Sturmian bounds for HeH₁₂¹³⁺ as a capped hexagonal antiprism

Nuclei 1–6 (charge 1) are at height z = 0.24, 0.6 from the z axis, at azimuths 0°, 60°, …, 300°; nuclei 7–12 (charge 1) are at height z = −0.24, 0.6 from the z axis, at azimuths 30°, 90°, …, 330°; nucleus 13 (charge 2) is at (0,0,0.72). They are held fixed. An electron in ℝ³, at distances r₁, …, r₁₃ from them, has H = −½Δ − 1/r₁ − … − 1/r₁₂ − 2/r₁₃ in atomic units. We enclose its ground energy E.

Bounds are rounded outwards (lower ones down, upper ones up), and the ratios Mv/v up for E's lower bound and down for its upper one. Gaps and percentages of −E come from the printed bounds.

The point group C₆v makes the sites within {1–6} and {7–12} equivalent. The table gives the distances Rᵢⱼ, the potential of the other charges Zⱼ, and ⟨H⟩ (rounded up) in each nucleus's own 1s orbital. Distances, overlaps and matrices are shown rounded, but used unrounded.
site | to 1–6 | to 7–12 | to 13 | Σ Zⱼ/Rᵢⱼ | 1s energy
1 | 0.6 (×2), 1.04 (×2), 1.2 | 0.572 (×2), 0.975 (×2), 1.25 (×2) | 0.768 | 15.8 | −10.4
7 | 0.572 (×2), 0.975 (×2), 1.25 (×2) | 0.6 (×2), 1.04 (×2), 1.2 | 1.13 | 15.0 | −10.2
13 | 0.768 (×6) | 1.13 (×6) | – | 13.1 | −14.0
Site 13 gives E ≤ −14.0, and merging all 14 units of charge gives E ≥ −98.

In the inner product of −½Δ + k²/2, k/rᵢ = Σₙ Pᵢₙ/n, where Pᵢₙ projects on the n² Sturmians of shell n about site i (hydrogen orbitals, all with exponent k). So H ≥ −k²/2 exactly when K = Σ ZᵢPᵢₙ/n is at most k (Birman–Schwinger). Past shell N, replacing 1/n by 1/(N+1) raises K and gives a lower bound on E, while replacing it by 0 gives an upper bound. As Σₙ Pᵢₙ = 1, either leaves a finite matrix.

For N = 1, K ≤ 7 + ½Σ ZᵢPᵢ₁, and that sum's nonzero eigenvalues are those of Mᵢⱼ = S(Rᵢⱼ)Zⱼ, with the overlap S(R) = (1+kR)e^(−kR). For a positive v, the top one lies between the least and greatest (Mv)ᵢ/vᵢ (Collatz–Wielandt). At k = 8.1, S(0.572) = 0.055, S(0.6) = 0.045, S(0.768) = 0.014, S(0.975) = 0.0033, S(1.04) = 0.0021, S(1.13) = 0.0011, S(1.2) = 0.00064 and the rest are under 0.0005. Here are M, with its columns summed over equivalent sites, and a v:
M | 1–6 | 7–12 | 13 | v | Mv/v
1 | 1.096 | 0.117 | 0.029 | 1 | 1.242
7 | 0.117 | 1.096 | 0.002 | 1 | 1.215
13 | 0.086 | 0.006 | 2 | 1 | 2.093
So K ≤ 7 + 2.093/2 ≤ 8.1, and E ≥ −32.805.
For the upper bound, K ≥ Σ ZᵢPᵢ₁. At k = 3.55, S(0.572) = 0.398, S(0.6) = 0.372, S(0.768) = 0.244, S(0.975) = 0.140, S(1.04) = 0.117, S(1.13) = 0.090, S(1.2) = 0.074 and S(1.25) = 0.063. Here are M, with its columns summed over equivalent sites, and a v:
M | 1–6 | 7–12 | 13 | v | Mv/v
1 | 2.053 | 1.203 | 0.487 | 5 | 3.599
7 | 1.203 | 2.053 | 0.180 | 4 | 3.827
13 | 1.462 | 0.541 | 2 | 6 | 3.579
So K reaches 3.579 ≥ 3.55, and E ≤ −6.30125.

More shells, with k tuned, give these bounds in interval arithmetic. Only functions invariant under C₆v are needed, as the ground state is positive.
N | functions | tail 14/(N+1) | lower | upper | gap/(−E) | time
1 | 3 | 7 | −32.1 | −6.4 | 148% | 30 ms
2 | 11 | 14/3 | −19.4 | −11.3 | 47% | 30 ms
3 | 26 | 7/2 | −17.6 | −15.1 | 14% | 30 ms
4 | 50 | 14/5 | −17.39 | −16.91 | 2.8% | 30 ms
6 | 133 | 2 | −17.343 | −17.289 | 0.31% | 60 ms
8 | 279 | 14/9 | −17.334 | −17.314 | 0.12% | 0.1 s
12 | 827 | 14/13 | −17.3290 | −17.3225 | 0.038% | 0.8 s
16 | 1833 | 14/17 | −17.3277 | −17.3247 | 0.017% | 4.7 s
From N = 8 to 16 the gap falls like N^−2.7. The upper bound passes site 13's −14.0 by N = 3. An uncertified Ritz calculation in 604 Gaussians gives −17.3263.

A cut only misprices the weight beyond it. Here, uncertified, are the N = 16 trial state's weights ⟨Pᵢₙ⟩ in percent, the Gaussians' ⟨1/rᵢ⟩ = −∂E/∂Zᵢ, and the same derivative of the N = 2 lower bound.
site | n=1 | 2 | 3 | 4 | 5 | n>5 | ⟨1/rᵢ⟩ | at N=2
1 | 11.1 | 31.6 | 35.9 | 16.9 | 3.2 | 1.3 | 1.53 | 1.99
7 | 6.9 | 24.2 | 36.1 | 24.4 | 6.7 | 1.7 | 1.34 | 1.81
13 | 14.7 | 31.3 | 35.7 | 15.9 | 1.6 | 0.8 | 1.62 | 3.24
So ⟨−½Δ⟩ ≈ −17.33 + 6×1.53 + 6×1.34 + 2×1.62 ≈ 3.1. Cutting only some sites from 12 shells to 2 drops the lower bound from −17.33 to −18.22 for {7–12} (5.1% of −E), −17.84 for {1–6} (2.9%) and −17.47 for {13} (0.81%).

Changing the charge of {1–6}, at N = 12:
charge | E
0.25 | [−10.7416, −10.7367]
0.5 | [−12.8679, −12.8627]
0.75 | [−15.0678, −15.0621]
1 | [−17.3290, −17.3225]
1.25 | [−19.6426, −19.6346]
1.5 | [−22.002, −21.991]
E is concave in it, with slope −6⟨1/r₁⟩. So the chords from 1 to 0.75 and 1.25 prove 1.5 ≤ ⟨1/r₁⟩ ≤ 1.55.